Casimir bounds for spins 1 on a ring of 4 with a dangling site on each vertex

All 8 sites have spin s = 1. H = Σ J Sᵢ·Sⱼ over 8 bonds:
J = 2 on 1–5, 2–6, 3–7, 4–8
J = 1 on 1–2, 1–4, 2–3, 3–4
Bound E₀, the lowest of its 6561 energies, by splitting H into solvable pieces.

Bounds are rounded outwards (lower ones down, upper ones up). Gaps, the slack and its shares come from the printed numbers.

If H is a sum of pieces, E₀ is at least the sum of their lowest eigenvalues. S(A) sums the spins on the sites A, so S(A)² = Σ s(s+1) + 2Σ Sᵢ·Sⱼ. Two such spins of sizes a and b, coupled to c (written a ⊗ b → c), have S(A)·S(B) = [c(c+1) − a(a+1) − b(b+1)]/2. Images are under the 8 symmetries generated by (2 4)(6 8) and (1 2)(3 4)(5 6)(7 8).

Minimizing each bond, E₀ ≥ −4×1×(1 + 1) − 4×2×1×(1 + 1) = −24. That would need S₁·S(2,4,5) = −3×2 = −6, below its minimum −4.

A star is a site with some of its neighbours. A linear program shares the couplings among stars:
  0.5 S₁·S(2,5) ≥ −0.5×1×(2 + 1) = −1.5 [8 images]
  S₁·S₅ ≥ −1×(1 + 1) = −2; likewise S₂·S₆, S₃·S₇ and S₄·S₈
Pairs in several pieces get their full J: 2×0.5 = 1 on 1–2; 1 + 2×0.5 = 2 on 1–5 (and pairs equivalent by symmetry). So E₀ ≥ −8×1.5 − 4×2 = −20. Bicliques such as S(1,3)·S(2,4) gain nothing.

Any state's mean energy bounds E₀ from above. A collinear state with 2, 4, 5, 7 down satisfies every bond and gives −4×2 − 4×1 = −12. In a coupled state Sᵢ acts as gᵢS(A) (projection theorem), with g = 1 at first. Joining A to B adds the energy K times the product S(A)·S(B), where K = Σ J gᵢgⱼ over the bonds between them:
  S₂ with S₆, 1 ⊗ 1 → 0: product (0 − 2 − 2)/2 = −2, K = 2, energy −4.
  S₃ with S₇, 1 ⊗ 1 → 0: product (0 − 2 − 2)/2 = −2, K = 2, energy −4.
  S₁ with S₅, 1 ⊗ 1 → 0: product (0 − 2 − 2)/2 = −2, K = 2, energy −4.
  S₄ with S₈, 1 ⊗ 1 → 0: product (0 − 2 − 2)/2 = −2, K = 2, energy −4.
So E₀ ≤ −4×4 = −16, with S = 0.

method | certified E₀ | relative gap to −17.496
8 bonds | ≥ −24.000 | 37%
+ 16 stars | ≥ −20.000 | 14%
+ 1 biclique | ≥ −20.000 | 14%
+ mixtures of S(A)², S(B)², S(A)·S(B) (<0.1 s) | ≥ −20.000 | 14%
SDP, ⟨O†O⟩ ≥ 0 for O linear in the spins (7 moments, <0.1 s) | ≥ −24.001 | 37%
SDP, O quadratic (78 moments, 0.1 s) | ≥ −17.613 | 0.67%
collinear | ≤ −12.000 | 31%
coupled | ≤ −16.000 | 8.6%
diagonalization (blocks ≤ 280, <0.1 s) | −17.497 to −17.496 | 0

Uncertified ⟨Sᵢ·Sⱼ⟩, averaged over images, in the ground state (coupled state in brackets): −0.750 (0.000) on 1–2, −1.812 (−2.000) on 1–5. The last split's slack, −17.496 + 20 = 2.504, divides among its pieces by how far their means in that state (from unrounded correlations) exceed their minima:
piece | mean | minimum | share with images
0.5 S₁·S(2,5) | −1.281 | −1.5 | 70%
S₁·S₅ | −1.812 | −2 | 30%

Diagonalization finds S = 0 for the ground state. It puts other total spins, led by 1, above −16.647, so at least 0.849 higher.